Local energies of the spin-½ Heisenberg J₁–J₃ chain

Each site n ∈ ℤ has a spin Sₙ of length ½ (ħ = 1), and

H = Σₙ [Sₙ·Sₙ₊₁ + 2 Sₙ·Sₙ₊₃].

Bound the ground-state energy per site, e, by Barta's inequality with Jastrow functions.

Bounds are rounded outwards (lower ones down, upper ones and ⟨H⟩ up). Gaps come from the printed bounds.

Turning S₁, S₃, … by π about z leaves no positive off-diagonal element. The ground state is then nonnegative, so for any ψ > 0, e is an average of the local energy Hψ/ψ per site over configurations, and at least its minimum.

For ψ = 1 the local energy is 0.75 on the repeated pattern ↑, −2.25 on ↑↓, 1/12 on ↑↑↓ and −0.75 on ↑↑↑↓, and a search of all patterns finds nothing lower than −2.25.

For ψ = Πₙ u^(2 SᶻₙSᶻₙ₊₁), lowering Sᶻₙ and raising Sᶻₙ₊₁ multiplies ψ by u^(−2Sᶻₙ₋₁ + 2Sᶻₙ₊₂); lowering Sᶻₙ and raising Sᶻₙ₊₃, by u^(−2Sᶻₙ₋₁ − 2Sᶻₙ₊₁ + 2Sᶻₙ₊₂ + 2Sᶻₙ₊₄) (with the values before the move).

pattern | local energy | at u = 9/10
↑ | 0.75 | 0.7500
↑↓ | −0.75 − 0.5u² − u⁴ | −1.8111
↑↑↓ | 1/12 | 0.0833
↑↑↑↓ | −0.25 − 0.5u² | −0.6550
↑↑↓↓ | −0.5 − 0.25u⁻² | −0.8086
↑↑↑↓↓↓ | −13/12 − (1/3)u⁻⁴ − (1/6)u⁻² | −1.7971

Each piece of the local energy depends on at most six consecutive spins, so a configuration is a path through overlapping words, and the lowest is a cycle. The table shows a few, including the lowest from a search of them all, the pattern ↑↓, so e ≥ −1.8111.

For ψ = Πₙ u^(2 SᶻₙSᶻₙ₊₁) v^(2 SᶻₙSᶻₙ₊₃), lowering Sᶻₙ and raising Sᶻₙ₊₁ multiplies ψ by u^(−2Sᶻₙ₋₁ + 2Sᶻₙ₊₂) v^(−2Sᶻₙ₋₃ + 2Sᶻₙ₋₂ − 2Sᶻₙ₊₃ + 2Sᶻₙ₊₄); lowering Sᶻₙ and raising Sᶻₙ₊₃, by u^(−2Sᶻₙ₋₁ − 2Sᶻₙ₊₁ + 2Sᶻₙ₊₂ + 2Sᶻₙ₊₄) v^(−2Sᶻₙ₋₃ + 2Sᶻₙ₊₆).

pattern | local energy | at u = 7/8, v = 3/4
↑ | 0.75 | 0.7500
↑↓ | −0.75 − 0.5u²v⁴ − u⁴v² | −1.2009
↑↑↓ | 5/12 − (1/3)v⁻⁴ | −0.6368
↑↑↑↓ | −0.25v² − 0.5u² | −0.5234
↑↑↓↓ | −0.25u⁻² − 0.5v⁻² | −1.2154
↑↑↑↓↓↓ | −5/12 − (1/3)u⁻⁴v² − (1/6)u⁻²v⁴ − (2/3)v² | −1.1804
↑↑↑↑↑↑↓↓↓↓↓↓ | 1/6 − (1/6)u⁻⁴v⁻² − (1/3)u⁻²v⁻² − (1/12)u⁻² | −1.22164

With words of ten spins, the search finds no cycle below the pattern ↑↑↑↑↑↑↓↓↓↓↓↓, so e ≥ −1.2217.

A matrix-product state of bond dimension 32 gives e ≤ −1.056. Each row below optimizes one factor for every product of z components of its type and of even degree. The factors printed above were simplified, so a row of the same type can do better. A gap is the distance to −1.056 as a fraction of |e| ≈ 1.056.

products | factors | e ≥ | gap | some lowest patterns | ⟨H⟩ in ψ | time
pairs, distance ≤ 1 | 1 | −1.803 | 71% | ↑↓, ↑↑↑↓↓↓ | −0.789 | 0.01 s
pairs, distance ≤ 2 | 2 | −1.723 | 63% | ↑↓, ↑↑↓↓↓, ↑↑↑↓↓↓ | −0.651 | 0.01 s
pairs, distance ≤ 3 | 3 | −1.206 | 14% | ↑↓, ↑↑↓↓, ↑↑↑↓↓↓ | −0.981 | 0.03 s
pairs, distance ≤ 4 | 4 | −1.191 | 13% | ↑↓, ↑↑↓↓, ↑↑↑↓↓↓ | −0.979 | 0.06 s
pairs, distance ≤ 5 | 5 | −1.190 | 13% | ↑↓, ↑↑↓↓, ↑↑↑↓↓↓ | −0.984 | 0.2 s
pairs, distance ≤ 6 | 6 | −1.181 | 12% | ↑↓, ↑↑↓↓, ↑↑↑↓↓↓ | not computed | 0.8 s
degree ≤ 4, distance ≤ 5 | 15 | −1.182 | 12% | ↑↓, ↑↑↓↓, ↑↑↑↓↓↓ | −0.976 | 0.6 s
degree ≤ 4, distance ≤ 6 | 26 | −1.155 | 9.4% | ↑↓, ↑↑↓↓, ↑↑↑↓↓↓ | not computed | 5 s

So local energies and that state give −1.155 ≤ e ≤ −1.056. The lower bound comes from the optimized factors of the row “degree ≤ 4, distance ≤ 6”, by a separate certificate that is not printed. For comparison, locally translation-invariant density matrices on nine spins give e ≥ −1.132 (0.3 s), a gap of 0.076, which is 1.3 times narrower than the 0.099 of local energies. Altogether, with those density matrices, −1.132 ≤ e ≤ −1.056.